Smearing bounds for a quantum plasma of two species

Point charges Z fill space on a rigid background of charge density −3/(4πr_s³), with Coulomb forces, in Hartree units. We bound the ground-state energy per particle, ε, at r_s = 0.04, 0.4, 2 and 10.

Species | Fixed share | Z | Mass | Statistics
A | 0.7 | 2 | 1 | Fermi, two flavours
B | 0.3 | 5 | 5 | Bose

Bounds are rounded outwards (lower ones down, upper ones up), and each species' trial energy is rounded up. Gaps come from the printed numbers.

Following Lieb and Narnhofer, smear each charge over a radius R, with a share Q(y) of it within yR. By Newton's theorem that lowers the repulsion, and with the self-energies Z²α/R added the electrostatic energy is positive. Here α = (1 + ∫₀¹Q²/y² dy)/2. The background costs ZβR²/(2r_s³) more, with β = ∫₀¹y² dQ. The best R = r_s∛(Zα/β) bounds the potential energy by −cZ^(5/3)/r_s, where c = (3/2)∛(α²β).

(a) The density ∝ (1 + y²)(1 − y⁵)/y² has Q = (24/25)y + (8/25)y³ − (4/25)y⁶ − (3/25)y⁸, so Q²/y² = 576/625 + (384/625)y² + (64/625)y⁴ − (192/625)y⁵ − (208/625)y⁷ − (48/625)y⁹ + (16/625)y¹⁰ + (24/625)y¹² + (9/625)y¹⁴. Then 2α = 1 + 576/625 + 128/625 + 64/3125 − 32/625 − 26/625 − 24/3125 + 16/6875 + 24/8125 + 3/3125 = 917274/446875, and β = 8/25 + 24/125 − 3/25 − 12/125 = 37/125. So ∛(α/β) = 1.514 and c ≤ 1.0172.

(b) The density ∝ y(1 + 3y²)(1 − y⁴) has Q = (10/13)y⁴ + (20/13)y⁶ − (5/13)y⁸ − (12/13)y¹⁰, so Q²/y² = (100/169)y⁶ + (400/169)y⁸ + (300/169)y¹⁰ − (440/169)y¹² − (35/13)y¹⁴ + (120/169)y¹⁶ + (144/169)y¹⁸. Then 2α = 1 + 100/1183 + 400/1521 + 300/1859 − 440/2197 − 7/39 + 120/2873 + 144/3211 = 597872896/491774283, and β = 20/39 + 15/13 − 4/13 − 10/13 = 23/39. So ∛(α/β) = 1.010 and c ≤ 0.9027.

(c) The density ∝ y³(1 + 3y²)(1 − y) has Q = (28/11)y⁶ − (24/11)y⁷ + (63/11)y⁸ − (56/11)y⁹, so Q²/y² = (784/121)y¹⁰ − (1344/121)y¹¹ + (4104/121)y¹² − (560/11)y¹³ + (6657/121)y¹⁴ − (7056/121)y¹⁵ + (3136/121)y¹⁶. Then 2α = 1 + 784/1331 − 112/121 + 4104/1573 − 40/11 + 2219/605 − 441/121 + 3136/2057 = 1741029/1470755, and β = 21/11 − 56/33 + 252/55 − 504/121 = 1141/1815. So ∛(α/β) = 0.9801 and c ≤ 0.9059.

The uniform ball has α = β = 3/5 and c = 9/10, the best of these. Here ⟨Z^(5/3)⟩ = 0.7 × 3.1748 + 0.3 × 14.620 = 6.6084, which one radius for all would raise to ∛(⟨Z²⟩²⟨Z⟩) = ∛(10.3² × 2.9) = 6.7508. Ideal Fermi seas bound the kinetic energy by (0.7 × 0.42836)/r_s² = 0.29985/r_s². From above, fermions take the best of a Fermi sea, a polarized one and a polarized determinant of Gaussians on a bcc lattice while bosons take a Bogoliubov state or a bcc crystal of Gaussians. The species are either mixed but independent, or apart in neutral domains, and the table has each one's energy per particle.

r_s | 0.04 | 0.4 | 2 | 10
ε ≥, uniform balls of one radius | 35.5 | −13.32 | −2.963 | −0.6046
ε ≥, (a) | 19.3 | −14.94 | −3.287 | −0.6693
ε ≥, (b) | 38.2 | −13.04 | −2.908 | −0.5936
ε ≥, (c) | 37.7 | −13.10 | −2.919 | −0.5957
ε ≥, uniform balls with R ∝ ∛Z | 38.7 | −13.00 | −2.899 | −0.5918
A mixed | 239.2 (sea) | −0.17 (sea) | −0.596 (crystal) | −0.1765 (crystal)
B mixed | −129.2 (crystal) | −22.00 (crystal) | −4.875 (crystal) | −1.0169 (crystal)
ε ≤, mixed | 128.7 | −6.71 | −1.879 | −0.4286
A apart | 398.7 (sea) | 0.72 (sea) | −0.678 (crystal) | −0.2171 (crystal)
B apart | −142.9 (crystal) | −26.81 (crystal) | −6.017 (crystal) | −1.2623 (crystal)
ε ≤, apart | 236.3 | −7.53 | −2.279 | −0.5306
best gap/(0.9⟨Z^(5/3)⟩/r_s) | 61% | 37% | 21% | 10%

With each species in its own neutral domain, the kinetic bound becomes 0.48725/r_s², so ε ≥ 155.8 at r_s = 0.04. That exceeds the upper bound, so there they don't separate in that way.